Lower bounds from smaller clusters, for charges (−4, +3, +3, −2) of masses (5, 3, 1.5, 1)

Four point charges move in continuous three-dimensional space, with H = Σ pᵢ²/2mᵢ + Σᵢ<ⱼ qᵢqⱼ/rᵢⱼ and ħ = 1. Particles 1 to 4 have charges −4, +3, +3, −2 and masses 5, 3, 1.5, 1. E is the bottom of the spectrum, at zero total momentum. Labels such as 12 name groups of particles. Bound E by splitting H.

Bounds are rounded outwards (lower ones down, upper ones up). Gaps, and percentages of them, come from the printed numbers.

If H is split into pieces, E is at least the sum of their ground energies. An attraction −g/r with kinetic energy νk²/2, where the momentum k is conjugate to the separation, has the ground energy −g²/(2ν). An isolated pair has ν = 1/mᵢ + 1/mⱼ:
attracting pairs | g | ν | energy alone
12 | 12 | 8/15 | −135
13 | 12 | 13/15 | −83.08
24 | 6 | 4/3 | −13.5
34 | 6 | 5/3 | −10.8

Drop the repulsions (14, 23) and divide each particle's kinetic energy equally among its attractions. Rounded down, the pairs get ν₁₂ = 4/15; ν₁₃ = 13/30; ν₂₄ = 2/3; ν₃₄ = 5/6, so E ≥ −½[144/(4/15) + 144/(13/30) + 36/(2/3) + 36/(5/6)] ≥ −484.76. Better, particle 1 gives all to 12; 2 gives all to 12; 3 gives all to 13; 4 gives 0.5 to 24 and 0.5 to 34. Then ν₁₂ = 8/15; ν₁₃ = 2/3; ν₂₄ = ν₃₄ = 0.5, and E ≥ −½[144/(8/15) + 144/(2/3) + 2 × 36/0.5] = −315.00.

At zero total momentum p₁ can be eliminated, and any combination Σcₙpₙ with cⱼ − cᵢ = 1 (and c₁ = 0) is conjugate to the separation of i and j. A semidefinite program picks
k₁₂ = p₂ + 0.24p₃ + 0.42p₄, ν₁₂ = 0.517
k₁₃ = 0.1p₂ + p₃ + 0.29p₄, ν₁₃ = 0.796
k₂₄ = −0.08p₂ + 0.06p₃ + 0.92p₄, ν₂₄ = 0.691
k₃₄ = 0.02p₂ − 0.21p₃ + 0.79p₄, ν₃₄ = 0.73
To three decimals, Σνk² is 0.53p₂² + 0.86p₃² + 1.199p₄² + 0.395p₂·p₃ + 0.402p₂·p₄ + 0.4p₃·p₄, and twice the kinetic energy is 0.533p₂² + 0.867p₃² + 1.2p₄² + 0.4p₂·p₃ + 0.4p₂·p₄ + 0.4p₃·p₄. Unrounded, the latter minus the former is positive semidefinite. So E ≥ −½[144/0.517 + 144/0.796 + 36/0.691 + 36/0.73] ≥ −280.43.

A triple can also keep part of a repulsion. Each takes a positive part of the kinetic form, which fixes its three ν (rounded here, with their shares of the isolated values; the rest of each is spent in triples that lack that pair). Its energy is at least inf (hφ)/φ for its Hamiltonian h and any φ > 0 (Barta). Here log φ is a polynomial of 255 terms in compactified distances, and Bernstein expansions verify the infimum. With optimized shares:
123: potential −8.64/r₁₂ − 10.2/r₁₃ + 9/r₂₃, with ν₁₂ = 0.3791 (71%), ν₁₃ = 0.6120 (71%), ν₂₃ = 0.5888 (59%). Its pair 12 alone would have −98.46, and the triple is above −102.737.
124: potential −3.36/r₁₂ − 6/r₂₄ + 5.52/r₁₄, with ν₁₂ = 0.1542 (29%), ν₂₄ = 0.4817 (36%), ν₁₄ = 0.2375 (20%). Its pair 24 alone would have −37.37, and the triple is above −37.671.
134: potential −1.8/r₁₃ − 6/r₃₄ + 2.48/r₁₄, with ν₁₃ = 0.2511 (29%), ν₃₄ = 1.3545 (81%), ν₁₄ = 0.6839 (57%). Its pair 34 alone would have −13.29, and the triple is above −13.350.
No attraction goes to 234. So E ≥ −102.737 − 37.671 − 13.350 ≥ −153.76.

From above, 200 correlated Gaussians give E ≤ −150.47, in ball arithmetic. Relative to that energy:
pieces | E ≥ | gap | seconds
pairs, equal shares | −484.76 | 222% | –
pairs, tuned shares | −315.00 | 109% | –
pairs, mixed momenta | −280.43 | 86% | 0.04
triples | −153.76 | 2.2% | 59
Thus −153.76 ≤ E ≤ −150.47, from the row for triples. Triples close 97% of the gap that pairs leave.

The rest is uncertified. The triples' own trial energies add up to −152.88, so up to about 27% of their gap comes from bounding them, and the rest from the splitting. With the repulsions dropped, the best triples would give about −276. In the Gaussian state the repulsion is 20.7 (14) and 46.1 (23), or 51% of the pairs' gap of 129.96. Each triple's mean in that state exceeds its bound. The last column is the loss, relative to |E|, of the best splitting without that triple and its copies.
triple | mean | excess, over all copies | loss without it
123 | −101.515 | 1.222 | 48%
124 | −36.424 | 1.247 | 10%
134 | −12.535 | 0.815 | 4.1%

The relaxations' optimal ⟨1/r⟩, beside the Gaussian state's:
pairs | coupling | pairs' optimum | triples' optimum | Gaussians
12 | −12 | 23.2 | 21 | 21.7
13 | −12 | 15.1 | 6.5 | 6.12
14 | +8 | dropped | 2.7 | 2.59
23 | +9 | dropped | 5.0 | 5.12
24 | −6 | 8.68 | 3.1 | 2.62
34 | −6 | 8.22 | 3.6 | 3.13